Anticommutation bounds for the Kitaev model in a field on an 11-site fragment of the honeycomb lattice

With Pauli matrices X, Y, Z on 11 sites, H is the sum of
2XᵢXⱼ on i–j = 1–3, 2–5, 6–9
YᵢYⱼ on i–j = 2–3, 5–8, 6–7, 9–11
ZᵢZⱼ on i–j = 3–6, 4–5, 7–10, 8–9
−2Zᵢ on every site
Bound its lowest eigenvalue E₀.

Bounds, including those on the stars' eigenvalues, are rounded outwards (lower ones down, upper ones up). Percentages come from the printed bounds.

The 22 terms alone give E₀ ≥ −14×2 − 8×1 = −36. If strings P anticommute in pairs, (Σ cP)² = Σ c². Split H into such groups, and add up their minima:
  2X₁X₃ + Y₂Y₃ − 2Z₃ ≥ −3
  2X₂X₅ + Y₅Y₈ − 2Z₅ ≥ −3
  2X₆X₉ + Y₆Y₇ − 2Z₆ ≥ −3
  Y₉Y₁₁ − 2Z₁₁ ≥ −√5
  the 11 terms left, one by one, ≥ −18
So E₀ ≥ −3×3 − √5 − 4×1 − 7×2 ≥ −29.237.

Halving some terms between two groups does better:
  X₁X₃ + 0.5Y₂Y₃ − 2Z₃ ≥ −√5.25
  X₁X₃ − 2Z₁ ≥ −√5
  X₂X₅ + 0.5Y₂Y₃ − 2Z₂ ≥ −√5.25
  X₂X₅ + 0.5Y₅Y₈ − 2Z₅ ≥ −√5.25
  X₆X₉ + 0.5Y₆Y₇ − 2Z₆ ≥ −√5.25
  X₆X₉ + 0.5Y₉Y₁₁ − 2Z₉ ≥ −√5.25
  0.5Y₅Y₈ − 2Z₈ ≥ −√4.25
  0.5Y₆Y₇ − 2Z₇ ≥ −√4.25
  0.5Y₉Y₁₁ − 2Z₁₁ ≥ −√4.25
  the 6 terms left, one by one, ≥ −8
So E₀ ≥ −5×√5.25 − √5 − 3×√4.25 − 4×1 − 2×2 ≥ −27.878.

Or split H into stars, each with the field on a site and half of each of its bonds. Their lowest eigenvalues are at least −2.237 for {1}, −2.292 for {2}, −2.739 for {3,5,6,9}, −2.5 for {4,10}, −2.55 for {7,8} and −2.062 for {11}, so E₀ ≥ −27.647.

From above, take a stabilizer state with Z₁ = Z₂ = Z₃ = Z₄ = Z₅ = Z₆ = Z₇ = Z₈ = Z₉ = Z₁₀ = Z₁₁ = +1. Then Z₃Z₆ = Z₃·Z₆ = +1 (frustrated), Z₄Z₅ = Z₄·Z₅ = +1 (frustrated), Z₇Z₁₀ = Z₇·Z₁₀ = +1 (frustrated) and Z₈Z₉ = Z₈·Z₉ = +1 (frustrated). The other 7 terms average 0, as each anticommutes with one of these (X₁X₃ with Z₁, X₂X₅ with Z₂, X₆X₉ with Z₆, Y₂Y₃ with Z₂, Y₅Y₈ with Z₅, Y₆Y₇ with Z₆, Y₉Y₁₁ with Z₉). So E₀ ≤ −11×2 + 4×1 = −18.

A Lanczos vector on 2048 states certifies E₀ ≤ −20.58922. Relative to that upper bound, the groups are 35% off, the stars 34% and the stabilizer state 13%. A moment bound minimizes ⟨H⟩ requiring only ⟨O†O⟩ ≥ 0, for O in the span of 1 and:
  the 33 single Paulis (98 moments after symmetry): E₀ ≥ −21.998, 6.8% off
  the 22 terms, knowing only which anticommute (Lovász): E₀ ≥ −27.534, 34% off
  the terms, with their true products (212 moments): E₀ ≥ −20.713, 0.60% off
  + all strings on a site or bond (736 moments, 0.3 s): E₀ ≥ −20.5917, 0.012% off
  + products of touching terms (920 moments, 0.4 s): E₀ ≥ −20.58974, 0.0025% off
  + products of any two terms (4659 moments, 31 s): E₀ ≥ −20.58923, <0.001% off

Uncertified means of each type of term:
term | Lovász | last relaxation | a ground state
XX | −0.366 | −0.545 | −0.545
YY | −0.187 | −0.288 | −0.288
ZZ | −0.929 | 0.741 | 0.741
Z | 0.949 | 0.870 | 0.870